An entropy bound for a polygonal well

A particle in the plane has H = −∇² + N (ħ²/2m = 1), where N = max[−3x − y, −3y, 6x + y, y − x]. Enclose its lowest energy E₀.

Bounds are rounded outwards (lower ones down, upper ones up). Percentage gaps come from the rounded numbers as printed.

Cut the polygon N ≤ 1 into triangles from the origin. The polygon's sides are
  −3x − y = 1 from (−1/2, 1/2) to (−2/9, −1/3): area 5/36, |∇N|² = 10
  −3y = 1 from (−2/9, −1/3) to (2/9, −1/3): area 2/27, |∇N|² = 9
  6x + y = 1 from (2/9, −1/3) to (0, 1): area 1/9, |∇N|² = 37
  y − x = 1 from (0, 1) to (−1/2, 1/2): area 1/4, |∇N|² = 2
So its area is A = 5/36 + 2/27 + 1/9 + 1/4 = 31/54, and |∇N|² has the mean μ = (25/18 + 2/3 + 37/9 + 1/2)/(31/54) = 360/31.

The logarithmic Sobolev inequality and Gibbs's principle give βE₀ ≥ 2 + ln(πβ/Z) for every β > 0, where Z = ∫exp(−βN) = 2A/β². The best β makes the right side 3. The logarithmic Sobolev bound is E₀ ≥ 3(π/(2eA))^(1/3) = 3(27π/(31e))^(1/3) > 3.00.

The state exp(−aN²/2) has the energy μa + √(π/(4a)). The best width of the trial state gives E₀ ≤ 3(πμ/16)^(1/3) = 3(45π/62)^(1/3) < 3.95.

So 3.00 ≤ E₀ ≤ 3.95, a gap of 24% of the upper bound. A grid gives about 3.32 (uncertified).